Raising a lower bound with cutting planes, one fixed square at a time: two C–H σ bonds and one lone pair of chlorofluoromethane with its C–H4 and C–H5 bonds stretched to 1.65 Å

Chlorofluoromethane (CH₂ClF, SMILES FCCl), with its C–H4 and C–H5 bonds stretched from 1.09 to 1.65 Å. We keep 6 electrons in 5 delocalized RHF/6-31G* orbitals, named by their main parts, and freeze the other 28. Filled in the mean field: 1 = σ(C–H4) + σ(C–H5), 2 = σ(C–H4) − σ(C–H5) − p(Cl), 3 = σ(C–H4) − σ(C–H5) + p(Cl). Empty: 4 = σ*(C–H4) + σ*(C–H5), 5 = σ*(C–H4) − σ*(C–H5).

Let a_p and b_p remove an up and a down electron from orbital p, and E_pq = a_p†a_q + b_p†b_q. Then H = Σ h_pq E_pq + ½ Σ (pq|rs) (E_pq E_rs − δ_qr E_ps) is defined by these rounded integrals, with h_pq = h_qp and (pq|rs) = (qp|rs) = (rs|pq). Any others are set to zero. That can drop small repulsion integrals, apart from their mean field, which we add to h. With that and the rounding, this H is only a model of the active space. Energies are in millihartree.
h11 = −2363, h22 = −2069, h33 = −1910, h44 = −1793, h55 = −1797, h14 = −273, h23 = −88, h25 = −192, h35 = −151
(11|11) = 505, (11|22) = 324, (11|33) = 328, (11|44) = 448, (11|55) = 438, (22|22) = 366, (22|33) = 342, (22|44) = 301, (22|55) = 333, (33|33) = 335, (33|44) = 317, (33|55) = 330, (44|44) = 442, (44|55) = 418, (55|55) = 466
(12|12) = 49, (13|13) = 65, (14|14) = 115, (15|15) = 49, (23|23) = 120, (24|24) = 31, (25|25) = 60, (34|34) = 54, (35|35) = 64, (45|45) = 106
(11|14) = 100, (11|23) = 99, (11|25) = 58, (11|35) = 28, (22|14) = 38, (22|23) = −38, (22|25) = 29, (22|35) = 44, (33|14) = 19, (33|23) = −17, (33|25) = 11, (33|35) = 21, (44|14) = 44, (44|23) = 95, (44|25) = 23, (44|35) = −10, (55|14) = 58, (55|23) = 90, (55|25) = 68, (55|35) = 35
(12|13) = 56, (12|24) = −20, (12|34) = −30, (12|45) = 64, (13|15) = −8, (13|24) = −27, (13|34) = −39, (13|45) = 77, (14|23) = 2, (14|25) = 63, (14|35) = 67, (15|24) = 32, (15|34) = 41, (15|45) = −23, (23|25) = 20, (23|35) = −24, (24|34) = 40, (24|45) = −41, (25|35) = 52, (34|45) = −60

E₀ is the lowest energy of this finite-basis H for 6 electrons with total spin 0. ⟨H⟩ is linear in the moments γ_pq = ⟨E_pq⟩ and Γ(pq|rs) = ⟨E_pq E_rs⟩ − δ_qr γ_ps, the spin-free one- and two-electron reduced density matrices (RDMs). As H is real, we can take the state to be real, with γ_pq = γ_qp and Γ(pq|rs) = Γ(rs|pq) = Γ(qp|sr). Minimizing ⟨H⟩ over all values of the moments that meet a chosen set of necessary conditions is a semidefinite program, and gives a lower bound (the variational 2-RDM method, or bootstrap).

Our operators are the excitations E_pq, the triplet excitations M_pq = √6 b_p†a_q, the singlet pairs S_pq = b_q a_p + b_p a_q, the triplet pairs T_pq = √6 a_q a_p, the hole pairs S† and T†, and c_p = √2 a_p and c†. The square roots only clear fractions. Averaging a state over all directions of its spin leaves γ and Γ unchanged, so we always do so, for trial states too. Then γ and Γ determine the averages of our operators' products, through ⟨a_p†a_q⟩ = γ_pq/2, ⟨a_p†b_r†b_s a_q⟩ = [2Γ(pq|rs) + Γ(ps|rq)]/6 and ⟨a_p†a_r†a_s a_q⟩ = [Γ(pq|rs) − Γ(ps|rq)]/6, and the same with a and b exchanged.

The N-representability conditions that we impose are:
- Sum rules, two for the number of electrons and one for the total spin: Σ γ_pp = 6, Σ_r Γ(pq|rr) = 5γ_pq and Σ_r Γ(pr|rq) = −γ_pq.
- The square O†O has ⟨O†O⟩ ≥ 0 for every real combination O of the operators in a chosen basis, so that their moment matrix ⟨A†B⟩ is positive semidefinite. It has a block for each type of operator, and the constant 1 counts as type E. Complete blocks give the P (S, T), Q (S†, T†) and G (E, M) conditions.

For a cubic operator O, the three-body terms cancel in the anticommutator {O†, O} = O†O + OO†, which we take as its square. So ⟨{O†, O}⟩ ≥ 0 is one more condition on the same moments (Erdahl). Cubic operators in the basis get blocks of their own, with entries ⟨{A†, B}⟩. The blocks Ec and Ma hold the products E_pq c_r (spin 1/2) and M_pq a_r (spin 3/2), and if complete they give the T2 condition. Sc and Ta hold S_pq c_r (spin 1/2) and T_pq a_r (spin 3/2), and give T1. Not all are independent, as S_pq c_r + S_qr c_p + S_rp c_q = 0.

This H is small enough to diagonalize, so we do that first. To make a trial state, we take the main kets of the exact lowest state, and optimize and round their amplitudes. This trial state, which we don't normalize, gives an upper bound. In its kets, pq creates the singlet pair a_p†b_q† + a_q†b_p†, and pp creates a_p†b_p†.
ψ = 1000|11 22 33⟩ − 109|22 33 44⟩ − 91|11 22 44⟩ − 77|11 22 55⟩ + 67|13 22 45⟩ + 62|11 23 44⟩ + 59|11 23 55⟩ − 57|11 33 55⟩ + 48|12 33 45⟩ − 46|22 33 55⟩ − 40|11 33 44⟩ + 24|22 44 55⟩ − 19|23 44 55⟩ − 15|14 22 33⟩ − 15|14 25 33⟩ + 15|33 44 55⟩ − 12|14 22 35⟩ + 9|14 22 55⟩ − 6|14 23 55⟩ − 5|22 35 44⟩ − 5|25 33 44⟩ + 4|14 33 55⟩
Its energy is U ≈ −8038.970, and its correlation energy, counted from its first ket, is 69. The orbitals hold 1.94, 1.96, 1.94, 0.09 and 0.07 electrons. By the gap we mean U minus the lower bound, and by a gain or loss a rise or fall of the lower bound. We also use E₀ to judge our progress and decide when to stop.

We start with every linear and quadratic operator in the basis. The bound is then −8040.309.

Instead of enlarging the basis, we now add cutting planes: single conditions ⟨{O†, O}⟩ ≥ 0, in which O has up to 5 terms with fixed coefficients. The most violated cut on a few operators is the lowest eigenvector of their moment matrix at the minimizer. We also try 1 − θ times that matrix plus θ times the trial state's, which favours an O that nearly annihilates ψ. The eigenvectors are scaled and rounded to integers.

If the square averages to −v at the minimizer and to s in ψ, then moving the minimizer a fraction v/(v + s) of the way to ψ satisfies the cut. So its gain has the ceiling gap × v/(v + s). At each step we search the cubic operators for small sets that give a violated cut, and shortlist up to ten by cheap estimates that use ψ. We make their cuts for θ = 0, 0.5, 0.8 and 0.95, and discard any that the minimizer satisfies. We try the rest by solving again, and keep the best. Those that we show or work through are picked afterwards: the winner, and a random sample that favours cuts from the same set. Choices are made before rounding, and ties or very near ties are broken arbitrarily. Gains, losses and computed bounds follow from the rounded gaps, so a very small gain or loss shows as zero. Moments, matrix entries, weights and other diagnostics are each rounded from unrounded values, so they can disagree in the last digits, or show as zero when small. Numbers are computed in floating point unless they are called proved. Proved bounds are rounded outwards, and the windows between them come from the printed numbers, as do percentages. By the minimizer we mean the optimal moments, taken near their analytic centre if they aren't unique.

The dual solution is a certificate: it writes ⟨H⟩ as the bound plus nonnegative terms, such as weighted squares. A term's slack is its value in ψ, so the slacks add up to the gap and show where the bound, or ψ, falls short. In a tight certificate, an operator's square can therefore have a large weight only if the operator nearly annihilates ψ. A certificate's split into squares isn't unique, so squares that we quote in different places can come from different splits.

Step 1. The gap is 1.339. We try 18 cuts, and show 5.
Slack in each block or other part of the certificate, leaving out any that rounds to zero: E 0.79, M 0.30, S 0.10, S† 0.12, T† 0.03.
The minimizer has Γ(55|55) = 0.046 (0.037 in ψ). For A = M54a5 and B = M11a4,
⟨{A†, A}⟩ = 3γ55 − Γ(44|55) − 2Γ(45|54) − 3Γ(55|55) = 0.0003
⟨{A†, B}⟩ = Γ(11|55) + 2Γ(15|51) = −0.0191, ⟨{B†, B}⟩ = 3γ11 − 3Γ(11|11) − Γ(11|44) − 2Γ(14|41) = 0.063
In ψ, these entries are 0.0044; −0.0169, 0.075.
θ | O | ⟨{O†, O}⟩ | in ψ | ceiling | gain
0 | 3A + B | −0.049 | 0.013 | 1.06 | 0.050
0.5 | 4A + B | −0.085 | 0.010 | 1.20 | 0.063
0.5 | 4 S14c3 + 3 S14c2 − 3 S15c4 − 2 S11c5 | −0.31 | 0.048 | 1.16 | 0.208
0.5 | 8 S14c5 + 4 S34c1 + 3 S24c1 − 3 S44c3 − 2 S44c2 | −1.0 | 0.07 | 1.25 | 0.288
0.5 | 5 S35c4 + 4 S25c4 − 3 S55c1 − S25c1 − S35c1 | −0.40 | 0.054 | 1.18 | 0.182
We keep the square of 8 S14c5 + 4 S34c1 + 3 S24c1 − 3 S44c3 − 2 S44c2. Since S44c2 takes an electron from the nearly empty orbital 4, and its adjoint puts an electron into the nearly full orbital 2, both nearly annihilate ψ, and its square averages to only 0.23 there.

Step 2. The gap is 1.051. We try 22 cuts, and show 8.
Terms with most slack, taking at most one from each block: the square of E45 + 0.83 E13 + 0.68 E12 − 0.62 E34 + … with weight 86 has 0.24; the square of M45 + 0.96 M34 + 0.88 M54 + 0.84 M13 + … with weight 7.6 has 0.18.
The minimizer has Γ(45|54) = 0.021 (0.027 in ψ; coefficient 106 in ⟨H⟩, counting every term with this moment) and γ55 = 0.0725 (0.0692 in ψ). For A = S45c1, B = S44c2, C = S44c3 and D = S55c2,
⟨{A†, A}⟩ = 4 − 2γ11 − 2γ44 − 2γ55 + Γ(11|44) + Γ(11|55) + 2Γ(44|55) + 2Γ(45|54) = 0.1097
⟨{A†, B}⟩ = 2Γ(12|54) = −0.1050, ⟨{B†, B}⟩ = 8 − 4γ22 − 8γ44 + 4Γ(22|44) + 4Γ(44|44) = 0.250
⟨{A†, C}⟩ = 2Γ(13|54) = −0.1279, ⟨{B†, C}⟩ = −4γ23 + 4Γ(23|44) = 0.0019, ⟨{C†, C}⟩ = 8 − 4γ33 − 8γ44 + 4Γ(33|44) + 4Γ(44|44) = 0.2168
⟨{A†, D}⟩ = 2Γ(12|45) = −0.0633, ⟨{B†, D}⟩ = 4Γ(45|45) = 0.179, ⟨{C†, D}⟩ = 0, ⟨{D†, D}⟩ = 8 − 4γ22 − 8γ55 + 4Γ(22|55) + 4Γ(55|55) = 0.146
In ψ, these entries are 0.12475; −0.09952, 0.2341; −0.1240, −0.00724, 0.202; −0.0686, 0.1594, 0, 0.134.
θ | O | ⟨{O†, O}⟩ | in ψ | ceiling | gain
0 | 7A + 4B + 4C − 2D | −0.65 | 0.25 | 0.76 | 0.209
0.5 | 5A + 3B + 3C − D | −0.30 | 0.071 | 0.85 | 0.226
0.8 | 8A + 5C + 4B − D | −0.71 | 0.16 | 0.86 | 0.239
0.95 | 13A + 8C + 7B − 2D | −2.0 | 0.41 | 0.87 | 0.241
0.8 | 5 M41a5 − 5 M53a5 − 4 M52a5 + M51a4 | −0.54 | 0.047 | 0.97 | 0.227
0.8 | 7 M53a5 − 6 M41a5 + 6 M52a5 | −0.86 | 0.11 | 0.93 | 0.166
0.8 | 10 S15c4 − 8 S45c1 − 7 S44c3 − 5 S44c2 | −2.3 | 0.19 | 0.97 | 0.146
0.8 | 11 S45c1 + 7 S44c3 + 5 S44c2 | −1.0 | 0.30 | 0.81 | 0.180
We keep the square of 13 S45c1 + 8 S44c3 + 7 S44c2 − 2 S55c2. Since S55c2 takes an electron from the nearly empty orbital 5, and its adjoint puts an electron into the nearly full orbital 2, both nearly annihilate ψ, and its square averages to only 0.13 there.

Step 3. The gap is 0.810. We try 19 cuts, and show 5.
Slack by part: E 0.48, M 0.03, S 0.08, S† 0.07, T† 0.04, cuts 0.11.
The minimizer has Γ(55|55) = 0.042 (0.037 in ψ) and Γ(15|51) = −0.059 (−0.055 in ψ; coefficient 49 in ⟨H⟩). For A = M54a5 and B = M11a4,
⟨{A†, A}⟩ = 3γ55 − Γ(44|55) − 2Γ(45|54) − 3Γ(55|55) = 0.00351
⟨{A†, B}⟩ = Γ(11|55) + 2Γ(15|51) = −0.0202, ⟨{B†, B}⟩ = 3γ11 − 3Γ(11|11) − Γ(11|44) − 2Γ(14|41) = 0.068
In ψ, these entries are 0.0044; −0.0169, 0.075.
θ | O | ⟨{O†, O}⟩ | in ψ | ceiling | gain
0 | 3A + B | −0.022 | 0.013 | 0.51 | 0.006
0.5 | 4A + B | −0.037 | 0.010 | 0.64 | 0.007
0.95 | 21 M11a5 + 14 M13a4 + 11 M12a4 − 3 M41a5 | −1.0 | 0.37 | 0.59 | 0.019
0.5 | 21 M51a5 + 14 M53a4 + 10 M52a4 − 2 M21a5 − 2 M31a5 | −1.2 | 0.55 | 0.56 | 0.044
0.95 | 15 S35c4 + 12 S25c4 − 10 S55c1 − 3 S35c1 − 2 S25c1 | −1.3 | 0.27 | 0.67 | 0.022
We keep the square of 21 M51a5 + 14 M53a4 + 10 M52a4 − 2 M21a5 − 2 M31a5.

Step 4. The gap is 0.766. We try 21 cuts, and show 7.
Terms with most slack: the square of E14 + 0.82 E25 + 0.61 E35 + 0.38 + … with weight 142 has 0.21; the square of S45c1 + 0.62 S44c3 + 0.54 S44c2 − 0.15 S55c2 with weight 21 has 0.05.
The minimizer has Γ(55|55) = 0.042 (0.037 in ψ) and Γ(25|53) = 0.0323 (0.0294 in ψ; coefficient 104 in ⟨H⟩). For A = M53a5, B = M41a5 and C = M52a5,
⟨{A†, A}⟩ = 3γ55 − Γ(33|55) − 2Γ(35|53) − 3Γ(55|55) = 0.0792
⟨{A†, B}⟩ = −2Γ(13|54) − Γ(14|53) = 0.0862, ⟨{B†, B}⟩ = 3γ44 − 2Γ(11|44) + Γ(11|55) − Γ(14|41) − Γ(15|51) − 2Γ(44|55) − Γ(45|54) = 0.1733
⟨{A†, C}⟩ = −Γ(23|55) − 2Γ(25|53) = −0.0122, ⟨{B†, C}⟩ = −2Γ(12|54) − Γ(14|52) = 0.0680, ⟨{C†, C}⟩ = 3γ55 − Γ(22|55) − 2Γ(25|52) − 3Γ(55|55) = 0.0801
In ψ, these entries are 0.0857; 0.0846, 0.1553; −0.0109, 0.0659, 0.0858.
θ | O | ⟨{O†, O}⟩ | in ψ | ceiling | gain
0 | 5A − 4B + 4C | −0.078 | 0.071 | 0.40 | 0.006
0.5 | 6A − 5B + 5C | −0.12 | 0.088 | 0.44 | 0.007
0.8 | 15A − 13B + 12C | −0.58 | 0.40 | 0.45 | 0.005
0.95 | 10A − 9B + 8C | −0.18 | 0.18 | 0.38 | 0.002
0 | 8 M11a4 + 8 M54a5 − 3 M31a5 − 2 M21a5 | −0.28 | 0.15 | 0.50 | 0.002
0 | 11 M31a4 + 8 M21a4 + 4 M13a4 − M41a2 − M41a3 | −0.45 | 0.46 | 0.38 | 0.005
0.8 | 21 S23c5 + 13 S33c5 + 8 S22c5 − 7 S11c5 + 2 S44c5 | −3.0 | 0.31 | 0.69 | 0.031
We keep the square of 21 S23c5 + 13 S33c5 + 8 S22c5 − 7 S11c5 + 2 S44c5. To see why S33c5 and S44c5 go together, note that (S33c5)†|11 22 44⟩ = (S44c5)†|11 22 33⟩. These kets have amplitudes −91 and 1000 in ψ, so they cancel in the adjoint of S33c5 + 0.091 S44c5. Its square averages to 0.088 in ψ, against 0.15 for S33c5 alone.

Step 5. The gap is 0.735. We try 19 cuts, and show 7.
The minimizer has Γ(15|51) = −0.060 (−0.055 in ψ; coefficient 49 in ⟨H⟩) and γ55 = 0.0720 (0.0692 in ψ). For A = S15c4, B = S44c3, C = S44c2 and D = S11c5,
⟨{A†, A}⟩ = 4 − 2γ11 − 2γ44 − 2γ55 + Γ(11|44) + 2Γ(11|55) + 2Γ(15|51) + Γ(44|55) = 0.00966
⟨{A†, B}⟩ = −2Γ(13|54) − 2Γ(14|53) = 0.0427, ⟨{B†, B}⟩ = 8 − 4γ33 − 8γ44 + 4Γ(33|44) + 4Γ(44|44) = 0.2125
⟨{A†, C}⟩ = −2Γ(12|54) − 2Γ(14|52) = 0.0294, ⟨{B†, C}⟩ = −4γ23 + 4Γ(23|44) = 0.003, ⟨{C†, C}⟩ = 8 − 4γ22 − 8γ44 + 4Γ(22|44) + 4Γ(44|44) = 0.245
⟨{A†, D}⟩ = 2γ14 − 2Γ(11|14) + 2Γ(15|54) = 0.0136, ⟨{B†, D}⟩ = 0, ⟨{C†, D}⟩ = 0, ⟨{D†, D}⟩ = 8 − 8γ11 − 4γ55 + 4Γ(11|11) + 4Γ(11|55) = 0.23
In ψ, these entries are 0.015895; 0.04517, 0.202; 0.03235, −0.0072, 0.234; 0.0104, 0, 0, 0.207.
θ | O | ⟨{O†, O}⟩ | in ψ | ceiling | gain
0 | 15A − 3B − 2C − D | −0.68 | 0.13 | 0.62 | 0.040
0.5 | 14A − 3B − 2C − D | −0.56 | 0.093 | 0.63 | 0.036
0.8 | 22A − 5B − 3C − D | −1.4 | 0.17 | 0.66 | 0.036
0.95 | 21A − 5B − 3C − D | −1.1 | 0.16 | 0.64 | 0.031
0.95 | 4 M54a5 + M11a4 | −0.047 | 0.010 | 0.61 | 0.017
0.8 | 8 S15c4 − 4 S14c5 − S11c5 | −0.33 | 0.039 | 0.66 | 0.032
0.8 | 12 S15c4 + 4 S45c1 − S11c5 | −0.33 | 0.039 | 0.66 | 0.032
We keep the square of 15 S15c4 − 3 S44c3 − 2 S44c2 − S11c5.

Step 6. The gap is 0.695. We try 15 cuts, and show 7.
The minimizer has Γ(14|52) = 0.037 (0.034 in ψ; coefficient 126 in ⟨H⟩) and Γ(14|53) = 0.0419 (0.0394 in ψ; coefficient 134 in ⟨H⟩). For A = M44a5, B = M11a5, C = M13a4, D = M12a4 and F = M41a5,
⟨{A†, A}⟩ = 3γ44 − 3Γ(44|44) − Γ(44|55) − 2Γ(45|54) = 0.00698
⟨{A†, B}⟩ = −Γ(11|44) − 2Γ(14|41) = −0.02647, ⟨{B†, B}⟩ = 3γ11 − 3Γ(11|11) − Γ(11|55) − 2Γ(15|51) = 0.1140
⟨{A†, C}⟩ = Γ(13|54) + 2Γ(14|53) = 0.02066, ⟨{B†, C}⟩ = Γ(13|54) − Γ(14|53) = −0.1050, ⟨{C†, C}⟩ = 3γ11 − 2Γ(11|33) − 2Γ(11|44) − Γ(13|31) − Γ(14|41) + Γ(33|44) − Γ(34|43) = 0.1406
⟨{A†, D}⟩ = Γ(12|54) + 2Γ(14|52) = 0.0228, ⟨{B†, D}⟩ = Γ(12|54) − Γ(14|52) = −0.0884, ⟨{C†, D}⟩ = −2Γ(11|23) − Γ(12|31) + Γ(23|44) − Γ(24|43) = 0.0294, ⟨{D†, D}⟩ = 3γ11 − 2Γ(11|22) − 2Γ(11|44) − Γ(12|21) − Γ(14|41) + Γ(22|44) − Γ(24|42) = 0.1356
⟨{A†, F}⟩ = −3Γ(14|44) + Γ(14|55) − Γ(15|54) = −0.0206, ⟨{B†, F}⟩ = 3γ14 − 3Γ(11|14) − 2Γ(14|55) − Γ(15|54) = 0.0233, ⟨{C†, F}⟩ = 0, ⟨{D†, F}⟩ = 0, ⟨{F†, F}⟩ = 3γ44 − 2Γ(11|44) + Γ(11|55) − Γ(14|41) − Γ(15|51) − 2Γ(44|55) − Γ(45|54) = 0.168
In ψ, these entries are 0.00626; −0.02312, 0.1151; 0.01682, −0.1014, 0.13415; 0.0174, −0.08334, 0.0217, 0.1334; −0.0188, 0.0220, 0, 0, 0.155.
θ | O | ⟨{O†, O}⟩ | in ψ | ceiling | gain
0 | 9A − 6B − 5C − 4D + 2F | −0.28 | 0.068 | 0.56 | 0.005
0.5 | 14A − 8B − 7C − 6D + 3F | −0.63 | 0.15 | 0.56 | 0.005
0.8 | 25A − 7C − 6B − 6D + 4F | −1.2 | 0.23 | 0.58 | 0.004
0.95 | 32A + 5B + 3F − D | −0.66 | 0.19 | 0.54 | 0.002
0 | 13 M11a5 + 7 M13a4 + 6 M12a4 − 2 M31a4 − 2 M41a5 | −0.40 | 0.15 | 0.51 | 0.025
0.8 | 15 M11a5 + 10 M13a4 + 8 M12a4 − 2 M41a5 | −0.33 | 0.20 | 0.43 | 0.008
0.8 | 14 S35c4 + 11 S25c4 − 9 S55c1 − 5 S15c3 − 4 S15c2 | −0.52 | 0.18 | 0.52 | 0.005
We keep the square of 13 M11a5 + 7 M13a4 + 6 M12a4 − 2 M31a4 − 2 M41a5.

Step 7. The gap is 0.670. We try 16 cuts, and show 8.
The minimizer has Γ(44|44) = 0.0583 (0.0573 in ψ) and Γ(55|55) = 0.0402 (0.0371 in ψ). For A = M41a4, B = M53a4, C = M54a5 and D = M52a4,
⟨{A†, A}⟩ = 3γ44 − Γ(11|44) − 2Γ(14|41) − 3Γ(44|44) = 0.06740
⟨{A†, B}⟩ = −2Γ(13|54) − Γ(14|53) = 0.08323, ⟨{B†, B}⟩ = 3γ55 + Γ(33|44) − 2Γ(33|55) − Γ(34|43) − Γ(35|53) − 2Γ(44|55) − Γ(45|54) = 0.1565
⟨{A†, C}⟩ = Γ(14|55) + 2Γ(15|54) = −0.00167, ⟨{B†, C}⟩ = Γ(34|45) − Γ(35|44) + 3Γ(35|55) = −0.00585, ⟨{C†, C}⟩ = 3γ55 − Γ(44|55) − 2Γ(45|54) − 3Γ(55|55) = 0.0057
⟨{A†, D}⟩ = −2Γ(12|54) − Γ(14|52) = 0.06458, ⟨{B†, D}⟩ = Γ(23|44) − 2Γ(23|55) − Γ(24|43) − Γ(25|53) = 0.00063, ⟨{C†, D}⟩ = Γ(24|45) − Γ(25|44) + 3Γ(25|55) = −0.0053, ⟨{D†, D}⟩ = 3γ55 + Γ(22|44) − 2Γ(22|55) − Γ(24|42) − Γ(25|52) − 2Γ(44|55) − Γ(45|54) = 0.1810
In ψ, these entries are 0.07514; 0.08459, 0.1511; −0.00318, −0.0051, 0.0044; 0.06593, −0.0019, −0.0050, 0.1725.
θ | O | ⟨{O†, O}⟩ | in ψ | ceiling | gain
0 | 11A − 6B − 6C − 4D | −0.20 | 0.20 | 0.34 | 0.004
0.5 | 16A − 9B − 8C − 6D | −0.41 | 0.34 | 0.37 | 0.004
0.8 | 17A − 10B − 9C − 7D | −0.33 | 0.34 | 0.33 | 0.002
0.95 | 10A − 6B − 5C − 4D | −0.11 | 0.12 | 0.32 | 0.002
0 | 7 M41a4 − 4 M52a4 − 4 M53a4 − 4 M54a5 − 2 M42a5 | −0.15 | 0.066 | 0.47 | 0.010
0 | 8 M41a5 − 8 M53a5 − 7 M52a5 − 3 M44a5 + 2 M51a4 | −0.20 | 0.23 | 0.31 | 0.005
0.95 | 7 M41a5 − 7 M53a5 − 6 M52a5 + M51a4 | −0.083 | 0.081 | 0.34 | 0.004
0.8 | 16 S45c1 + 10 S44c3 + 7 S44c2 − 4 S34c1 − 3 S24c1 | −0.26 | 0.26 | 0.34 | 0.003
We keep the square of 7 M41a4 − 4 M52a4 − 4 M53a4 − 4 M54a5 − 2 M42a5.

Step 8. The gap is 0.660. We try 17 cuts, and show 8.
The minimizer has Γ(55|55) = 0.0391 (0.0371 in ψ) and Γ(15|51) = −0.058 (−0.055 in ψ; coefficient 49 in ⟨H⟩). For A = M54a5, B = M11a4, C = M21a5 and D = M23a4,
⟨{A†, A}⟩ = 3γ55 − Γ(44|55) − 2Γ(45|54) − 3Γ(55|55) = 0.0051
⟨{A†, B}⟩ = Γ(11|55) + 2Γ(15|51) = −0.0211, ⟨{B†, B}⟩ = 3γ11 − 3Γ(11|11) − Γ(11|44) − 2Γ(14|41) = 0.068
⟨{A†, C}⟩ = −Γ(12|54) − 2Γ(14|52) = −0.0239, ⟨{B†, C}⟩ = −2Γ(12|54) − Γ(14|52) = 0.063, ⟨{C†, C}⟩ = 3γ22 − 2Γ(11|22) + Γ(11|55) − Γ(12|21) − Γ(15|51) − 2Γ(22|55) − Γ(25|52) = 0.141
⟨{A†, D}⟩ = Γ(23|55) + 2Γ(25|53) = 0.0135, ⟨{B†, D}⟩ = −Γ(11|23) − 2Γ(12|31) = −0.043, ⟨{C†, D}⟩ = Γ(13|54) − Γ(14|53) = −0.105, ⟨{D†, D}⟩ = 3γ22 − 2Γ(22|33) − 2Γ(22|44) − Γ(23|32) − Γ(24|42) + Γ(33|44) − Γ(34|43) = 0.104
In ψ, these entries are 0.00436; −0.01686, 0.0751; −0.0174, 0.066, 0.139; 0.01087, −0.0443, −0.1014, 0.100.
θ | O | ⟨{O†, O}⟩ | in ψ | ceiling | gain
0 | 8A + 2B + C + D | −0.13 | 0.058 | 0.46 | 0.017
0.5 | 9A + 2B + C + D | −0.15 | 0.052 | 0.49 | 0.016
0.8 | 14A + 3B + C + D | −0.30 | 0.10 | 0.50 | 0.013
0.95 | 26A + 5B + 2C + D | −1.0 | 0.32 | 0.50 | 0.014
0.5 | 15 M54a5 + 3 M11a4 + M21a5 | −0.34 | 0.15 | 0.46 | 0.014
0 | 3 M54a5 + M11a4 | −0.013 | 0.013 | 0.33 | 0.009
0.95 | 14 S35c4 + 11 S25c4 − 9 S55c1 − 2 S11c4 − S24c5 | −0.43 | 0.17 | 0.47 | 0.005
0.5 | 6 S15c3 + 5 S15c2 − 3 S35c1 − 2 S25c1 | −0.11 | 0.081 | 0.38 | 0.012
We keep the square of 8 M54a5 + 2 M11a4 + M21a5 + M23a4.

Step 9. The gap is 0.643. We try 17 cuts, and show 6.
The minimizer has Γ(55|55) = 0.0393 (0.0371 in ψ). For A = M54a5, B = M13a5, C = M12a5, D = M31a5 and F = M51a2,
⟨{A†, A}⟩ = 3γ55 − Γ(44|55) − 2Γ(45|54) − 3Γ(55|55) = 0.00601
⟨{A†, B}⟩ = −Γ(13|45) − 2Γ(15|43) = 0.01909, ⟨{B†, B}⟩ = 3γ11 − 2Γ(11|33) − 2Γ(11|55) − Γ(13|31) − Γ(15|51) + Γ(33|55) − Γ(35|53) = 0.1113
⟨{A†, C}⟩ = −Γ(12|45) − 2Γ(15|42) = 0.01654, ⟨{B†, C}⟩ = −2Γ(11|23) − Γ(12|31) + Γ(23|55) − Γ(25|53) = 0.0167, ⟨{C†, C}⟩ = 3γ11 − 2Γ(11|22) − 2Γ(11|55) − Γ(12|21) − Γ(15|51) + Γ(22|55) − Γ(25|52) = 0.0845
⟨{A†, D}⟩ = −Γ(13|54) − 2Γ(14|53) = −0.0200, ⟨{B†, D}⟩ = −3Γ(13|13) = −0.0814, ⟨{C†, D}⟩ = −3Γ(12|13) = −0.057, ⟨{D†, D}⟩ = 3γ33 − 2Γ(11|33) + Γ(11|55) − Γ(13|31) − Γ(15|51) − 2Γ(33|55) − Γ(35|53) = 0.149
⟨{A†, F}⟩ = Γ(14|25) − Γ(15|24) = −0.1147, ⟨{B†, F}⟩ = 0, ⟨{C†, F}⟩ = 3Γ(15|15) = −0.302, ⟨{D†, F}⟩ = −3Γ(25|35) = 0.345, ⟨{F†, F}⟩ = 3γ55 + Γ(11|22) − 2Γ(11|55) − Γ(12|21) − Γ(15|51) − 2Γ(22|55) − Γ(25|52) = 5.63
In ψ, these entries are 0.00436; 0.01424, 0.1044; 0.0112, 0.0127, 0.082; −0.0168, −0.074, −0.052, 0.142; −0.0851, 0, −0.283, 0.339, 5.64.
θ | O | ⟨{O†, O}⟩ | in ψ | ceiling | gain
0 | 40A − 8B − 6C − 3D + F | −0.58 | 3.4 | 0.094 | 0.004
0.5 | 40A − 7B − 5C − 2D + F | −0.48 | 3.0 | 0.089 | 0.003
0.8 | 40A − 6B − 4C − D + F | −0.18 | 2.8 | 0.039 | 0.001
0.5 | 19 S35c1 + 15 S25c1 − 12 S11c4 + 2 S33c4 + S55c4 | −1.6 | 0.72 | 0.44 | 0.027
0.5 | 20 S35c1 + 15 S25c1 − 11 S11c4 + S55c4 | −1.3 | 0.75 | 0.41 | 0.019
0.8 | 16 S45c1 + 10 S44c3 + 7 S44c2 − 4 S34c1 − 3 S24c1 | −0.51 | 0.26 | 0.43 | 0.009
We keep the square of 19 S35c1 + 15 S25c1 − 12 S11c4 + 2 S33c4 + S55c4.

Step 10. The gap is 0.616. We try 17 cuts, and show 6.
The minimizer has Γ(55|55) = 0.0395 (0.0371 in ψ) and Γ(45|45) = 0.0423 (0.0399 in ψ; coefficient 106 in ⟨H⟩). For A = M41a5, B = M53a5, C = M52a5 and D = M51a4,
⟨{A†, A}⟩ = 3γ44 − 2Γ(11|44) + Γ(11|55) − Γ(14|41) − Γ(15|51) − 2Γ(44|55) − Γ(45|54) = 0.1635
⟨{A†, B}⟩ = −2Γ(13|54) − Γ(14|53) = 0.085414, ⟨{B†, B}⟩ = 3γ55 − Γ(33|55) − 2Γ(35|53) − 3Γ(55|55) = 0.08334
⟨{A†, C}⟩ = −2Γ(12|54) − Γ(14|52) = 0.06439, ⟨{B†, C}⟩ = −Γ(23|55) − 2Γ(25|53) = −0.01290, ⟨{C†, C}⟩ = 3γ55 − Γ(22|55) − 2Γ(25|52) − 3Γ(55|55) = 0.08033
⟨{A†, D}⟩ = −3Γ(45|45) = −0.1268, ⟨{B†, D}⟩ = Γ(13|45) − Γ(15|43) = −0.06637, ⟨{C†, D}⟩ = Γ(12|45) − Γ(15|42) = −0.0438, ⟨{D†, D}⟩ = 3γ55 + Γ(11|44) − 2Γ(11|55) − Γ(14|41) − Γ(15|51) − 2Γ(44|55) − Γ(45|54) = 0.1106
In ψ, these entries are 0.15525; 0.08459, 0.08573; 0.06593, −0.01087, 0.0858; −0.1196, −0.0672, −0.0458, 0.109.
θ | O | ⟨{O†, O}⟩ | in ψ | ceiling | gain
0 | 9A − 8B − 7C + 3D | −0.17 | 0.23 | 0.262 | 0.004
0.5 | 6A − 6B − 5C + D | −0.069 | 0.060 | 0.33 | 0.004
0.95 | 23A − 22B − 19C + 4D | −0.90 | 0.81 | 0.32 | 0.003
0.95 | 24 M11a4 − 13 M31a5 − 10 M21a5 − 3 M41a4 | −0.32 | 0.43 | 0.263 | 0.001
0.5 | 20 M54a5 + 5 M11a4 + 5 M41a4 + 3 M43a5 + 2 M42a5 | −0.50 | 0.25 | 0.41 | 0.006
0 | 27 S45c1 + 17 S44c3 + 16 S44c2 − 6 S55c2 + 3 S13c4 | −0.75 | 1.2 | 0.237 | 0.001
We keep the square of 20 M54a5 + 5 M11a4 + 5 M41a4 + 3 M43a5 + 2 M42a5.

Step 11. The gap is 0.610. We try 16 cuts, and show 7.
The minimizer has γ55 = 0.0708 (0.0692 in ψ) and Γ(13|54) = −0.0631 (−0.0620 in ψ; coefficient 154 in ⟨H⟩). For A = S45c1, B = S44c3, C = S44c2 and D = S11c5,
⟨{A†, A}⟩ = 4 − 2γ11 − 2γ44 − 2γ55 + Γ(11|44) + Γ(11|55) + 2Γ(44|55) + 2Γ(45|54) = 0.121105
⟨{A†, B}⟩ = 2Γ(13|54) = −0.126257, ⟨{B†, B}⟩ = 8 − 4γ33 − 8γ44 + 4Γ(33|44) + 4Γ(44|44) = 0.20931
⟨{A†, C}⟩ = 2Γ(12|54) = −0.10063, ⟨{B†, C}⟩ = −4γ23 + 4Γ(23|44) = −0.00291, ⟨{C†, C}⟩ = 8 − 4γ22 − 8γ44 + 4Γ(22|44) + 4Γ(44|44) = 0.23866
⟨{A†, D}⟩ = 2γ14 − 2Γ(11|14) − 2Γ(14|55) − 2Γ(15|54) = 0.01806, ⟨{B†, D}⟩ = 0, ⟨{C†, D}⟩ = 0, ⟨{D†, D}⟩ = 8 − 8γ11 − 4γ55 + 4Γ(11|11) + 4Γ(11|55) = 0.2174
In ψ, these entries are 0.12475; −0.123997, 0.20202; −0.099515, −0.00724, 0.23412; 0.01677, 0, 0, 0.207.
θ | O | ⟨{O†, O}⟩ | in ψ | ceiling | gain
0 | 23A + 14B + 10C − 2D | −0.25 | 0.63 | 0.173 | 0.000
0.8 | 25A + 16B + 11C − 2D | −0.16 | 0.69 | 0.115 | 0.000
0.95 | 11A + 7B + 5C − D | −0.020 | 0.14 | 0.076 | 0.000
0.95 | 25 M11a4 − 14 M31a5 − 10 M21a5 − 3 M41a4 | −0.32 | 0.46 | 0.250 | 0.001
0 | 31 M54a5 + 4 M21a5 − 3 M13a5 − 3 M32a4 + 2 M41a4 | −0.30 | 0.55 | 0.215 | 0.001
0.95 | 20 M41a5 − 20 M53a5 − 16 M52a5 + 3 M51a4 | −0.48 | 0.62 | 0.266 | 0.001
0 | 12 S45c1 + 7 S44c3 + 5 S44c2 − 4 S34c1 − 3 S24c1 | −0.24 | 0.20 | 0.33 | 0.003
We keep the square of 12 S45c1 + 7 S44c3 + 5 S44c2 − 4 S34c1 − 3 S24c1.

Step 12, showing only what we keep:
step | gap | θ | O | ⟨{O†, O}⟩ | in ψ | ceiling | gain
12 | 0.607 | 0 | 17 M54a5 + 12 M11a4 − 5 M31a5 + 3 M23a4 | −0.25 | 0.27 | 0.292 | 0.003

With 12 cuts, the bound is −8039.574 and the gap is 0.604. We stop here, because our limited search finds no candidate that gains much, though a wider one might. These are the cuts' weights in the final certificate, and what each is now worth:
step | gain when added | weight now | loss if removed now
1 | 0.288 | 0.31 | 0.082
2 | 0.241 | 0 | 0.000
3 | 0.044 | 0 | 0.000
4 | 0.031 | 0.043 | 0.063
5 | 0.040 | 0.043 | 0.001
6 | 0.025 | 0.25 | 0.083
7 | 0.010 | 0.33 | 0.052
8 | 0.017 | 0 | 0.000
9 | 0.027 | 0.034 | 0.027
10 | 0.006 | 0.013 | 0.001
11 | 0.003 | 0.016 | 0.000
12 | 0.003 | 0.028 | 0.003
Putting the cuts' terms into the basis instead (34 more operators), so that the solver can choose the coefficients, leaves a gap of 0.499.

For comparison, we can always take the most violated cut that we find, with θ = 0. To offset the factors √6, we divide the violations in blocks Ma and Ta by 1.5 before comparing them. That gives these cuts and gaps: 7 S14c5 + 4 S34c1 + 3 S24c1 − 2 S44c2 − 2 S44c3 → 1.071; 4 S15c4 − 4 S45c1 − 3 S44c3 − 2 S44c2 → 0.936; 16 S44c1 − 7 S55c1 + S23c1 + S33c1 → 0.910; 5 S35c4 − 4 S24c5 + 4 S25c4 − 4 S34c5 − 2 S55c1 → 0.860; 10 S14c5 − 7 S44c3 − 5 S44c2 − 5 S45c1 + 2 S11c5 → 0.819; 4 M51a5 + 4 M54a5 + 3 M53a4 + 2 M52a4 → 0.795; 20 S23c5 + 12 S33c5 − 7 S11c5 + 7 S22c5 + 2 S44c5 → 0.752; 12 S45c1 + 7 S44c3 + 5 S44c2 − 4 S34c1 − 3 S24c1 → 0.734; 12 S15c4 − 6 S14c5 + 2 S13c4 + S12c4 → 0.715; 11 M41a4 − 6 M52a4 − 6 M53a4 − 6 M54a5 − 3 M42a5 → 0.710. After as many cuts, the search above had 0.610.

Completing every cubic block would leave a gap of 0.026.

The sum-of-squares certificate for the conditions that we chose, rounded to rational numbers and verified in exact arithmetic, proves E₀ ≥ −8039.574.

With the trial state, we have proved −8039.574 ≤ E₀ ≤ −8038.970, a window of 0.604, or 0.88% of ψ's correlation energy. Our earlier diagonalization gave E₀ ≈ −8038.994, so the lower bound is off by 0.580 and the upper by 0.024.